Closed walks for free fermions on a graph of eight sites and ten bonds

Each site has one fermion mode, and the number of particles is free. Enclose the lowest eigenvalue E₀ of
  (a) H = (−2c₁†c₂ − 2c₁†c₃ − 2c₂†c₄ − c₂†c₅ − 2c₃†c₄ − c₃†c₅ − c₅†c₆ − c₅†c₇ − 2c₆†c₈ − 2c₇†c₈ + h.c.)
  (b) H = (−c₁†c₂ − c₁†c₃ − c₂†c₄ − c₂†c₅ − c₃†c₄ − c₃†c₅ − c₅†c₆ − c₅†c₇ − c₆†c₈ − c₇†c₈ + h.c.) − c₁†c₁ + c₂†c₂ + c₃†c₃ − c₄†c₄ − c₅†c₅ + c₆†c₆ + c₇†c₇ + c₈†c₈
  (c) H = (−2c₁†c₂ − 2c₁†c₃ − 2c₂†c₄ − 3c₂†c₅ − 2c₃†c₄ − 3c₃†c₅ − c₅†c₆ − c₅†c₇ − 3c₆†c₈ − 3c₇†c₈ + h.c.)

Bounds, including intermediate ones, are rounded outwards (lower ones down, upper ones up). Percentages come from the rounded numbers as printed.

(a) Let T be the one-particle matrix. Filling its negative levels gives E₀ = (tr T − S)/2, with S = tr |T|. S is bounded through the traces of powers of T, which are sums over closed walks. Here tr T = 0. Applied to each site's unit vector, T, T² and T³ give
  site 1 (and 4, in another order): (0, −2, −2, 0, 0, 0, 0, 0), (8, 0, 0, 8, 4, 0, 0, 0), (0, −36, −36, 0, 0, −4, −4, 0)
  site 2 (and 3): (−2, 0, 0, −2, −1, 0, 0, 0), (0, 9, 9, 0, 0, 1, 1, 0), (−36, 0, 0, −36, −20, 0, 0, −4)
  site 5: (0, −1, −1, 0, 0, −1, −1, 0), (4, 0, 0, 4, 4, 0, 0, 4), (0, −20, −20, 0, 0, −12, −12, 0)
  site 6 (and 7): (0, 0, 0, 0, −1, 0, 0, −2), (0, 1, 1, 0, 0, 5, 5, 0), (−4, 0, 0, −4, −12, 0, 0, −20)
  site 8: (0, 0, 0, 0, 0, −2, −2, 0), (0, 0, 0, 0, 4, 0, 0, 8), (0, −4, −4, 0, 0, −20, −20, 0)
Their squared norms add up to tr T² = 2·8 + 2·9 + 4 + 2·5 + 8 = 56, tr T⁴ = 2·144 + 2·164 + 64 + 2·52 + 80 = 864 and tr T⁶ = 2·2624 + 2·3008 + 1088 + 2·576 + 832 = 14336. By Hölder's inequality, √((tr T²)³/tr T⁴) ≤ S ≤ √(n tr T²) for n sites. That is √(56³/864) ≤ S ≤ √(8·56), or 14.2569 ≤ S ≤ 21.1661.

By the rows' sums of absolute values, every level has a size x between 0 and 5. Sum over the levels a polynomial that is nonnegative there, and whose only odd power is x:
  (x − 2)²(5 − x)(x + 9) = −x⁴ + 57x² − 196x + 180, so S ≤ (−864 + 57·56 + 180·8)/196 = 942/49 ≤ 19.2245
  (x² − 5x + 4)²(x² + 10x + 29) = x⁶ − 38x⁴ + 573x² − 1000x + 464, so S ≤ (14336 − 38·864 + 573·56 + 464·8)/1000 = 17.304
  x(x − 4)²(5 − x)(13x² + 169x + 648) = −13x⁶ + 821x⁴ − 22768x² + 51840x, so S ≥ (13·14336 − 821·864 + 22768·56)/51840 ≥ 14.5067
Finally, E₀ = −S/2.

Hence −8.652 ≤ E₀ ≤ −7.2533, a gap of 19% of the upper bound's depth below the spectrum's mean (at 0). Numerically (uncertified) E₀ ≈ −7.3846, so the lower bound has 91% of the slack.

(b) Here tr T = 2. Applied to each site's unit vector, T, T² and T³ give
  site 1 (and 4): (−1, −1, −1, 0, 0, 0, 0, 0), (3, 0, 0, 2, 2, 0, 0, 0), (−3, −7, −7, −2, −2, −2, −2, 0)
  site 2 (and 3): (−1, 1, 0, −1, −1, 0, 0, 0), (0, 4, 3, 0, 0, 1, 1, 0), (−7, 4, 3, −7, −9, 1, 1, −2)
  site 5: (0, −1, −1, 0, −1, −1, −1, 0), (2, 0, 0, 2, 5, 0, 0, 2), (−2, −9, −9, −2, −5, −7, −7, 2)
  site 6 (and 7): (0, 0, 0, 0, −1, 1, 0, −1), (0, 1, 1, 0, 0, 3, 2, −2), (−2, 1, 1, −2, −7, 5, 4, −7)
  site 8: (0, 0, 0, 0, 0, −1, −1, 1), (0, 0, 0, 0, 2, −2, −2, 3), (0, −2, −2, 0, 2, −7, −7, 7)
So tr T² = 2·3 + 2·4 + 5 + 2·3 + 3 = 28, tr T⁴ = 2·17 + 2·27 + 37 + 2·19 + 21 = 184 and tr T⁶ = 2·123 + 2·210 + 297 + 2·149 + 159 = 1420. By Hölder's inequality, √(28³/184) ≤ S ≤ √(8·28), or 10.9226 ≤ S ≤ 14.9667.

Now x ≤ 5:
  (x − 2)²(5 − x)(x + 9) = −x⁴ + 57x² − 196x + 180, so S ≤ (−184 + 57·28 + 180·8)/196 = 713/49 ≤ 14.5511
  (x² − 4x + 3)²(x² + 8x + 19) = x⁶ − 23x⁴ + 235x² − 384x + 171, so S ≤ (1420 − 23·184 + 235·28 + 171·8)/384 = 107/8 = 13.375
  x(2x − 5)²(5 − x)(8x² + 80x + 225) = −32x⁶ + 1300x⁴ − 18125x² + 28125x, so S ≥ (32·1420 − 1300·184 + 18125·28)/28125 = 11.1552
Finally, E₀ = (2 − S)/2.

Hence −5.6875 ≤ E₀ ≤ −4.5776, a gap of 20% of the upper bound's depth below the spectrum's mean (at 1). Numerically E₀ ≈ −5.4270, so the upper bound has 77% of the slack.

(c) Here tr T = 0. Applied to each site's unit vector, T, T² and T³ give
  site 1 (and 4): (0, −2, −2, 0, 0, 0, 0, 0), (8, 0, 0, 8, 12, 0, 0, 0), (0, −68, −68, 0, 0, −12, −12, 0)
  site 2 (and 3): (−2, 0, 0, −2, −3, 0, 0, 0), (0, 17, 17, 0, 0, 3, 3, 0), (−68, 0, 0, −68, −108, 0, 0, −18)
  site 5: (0, −3, −3, 0, 0, −1, −1, 0), (12, 0, 0, 12, 20, 0, 0, 6), (0, −108, −108, 0, 0, −38, −38, 0)
  site 6 (and 7): (0, 0, 0, 0, −1, 0, 0, −3), (0, 3, 3, 0, 0, 10, 10, 0), (−12, 0, 0, −12, −38, 0, 0, −60)
  site 8: (0, 0, 0, 0, 0, −3, −3, 0), (0, 0, 0, 0, 6, 0, 0, 18), (0, −18, −18, 0, 0, −60, −60, 0)
So tr T² = 2·8 + 2·17 + 20 + 2·10 + 18 = 108, tr T⁴ = 2·272 + 2·596 + 724 + 2·218 + 360 = 3256 and tr T⁶ = 2·9536 + 2·21236 + 26216 + 2·5332 + 7848 = 106272. By Hölder's inequality, √(108³/3256) ≤ S ≤ √(8·108), or 19.6695 ≤ S ≤ 29.3939.

Now x ≤ 8:
  (x − 3)²(8 − x)(x + 14) = −x⁴ + 139x² − 726x + 1008, so S ≤ (−3256 + 139·108 + 1008·8)/726 = 9910/363 ≤ 27.3003
  (x² − 7x + 7)²(x² + 14x + 56) = x⁶ − 77x⁴ + 2205x² − 4802x + 2744, so S ≤ (106272 − 77·3256 + 2205·108 + 2744·8)/4802 ≤ 24.0842
Finally, E₀ = −S/2.

Hence −12.0421 ≤ E₀ ≤ −9.8347, a gap of 22% of the upper bound's depth below the spectrum's mean (at 0). Numerically E₀ ≈ −10.2350, so the lower bound has 82% of the slack.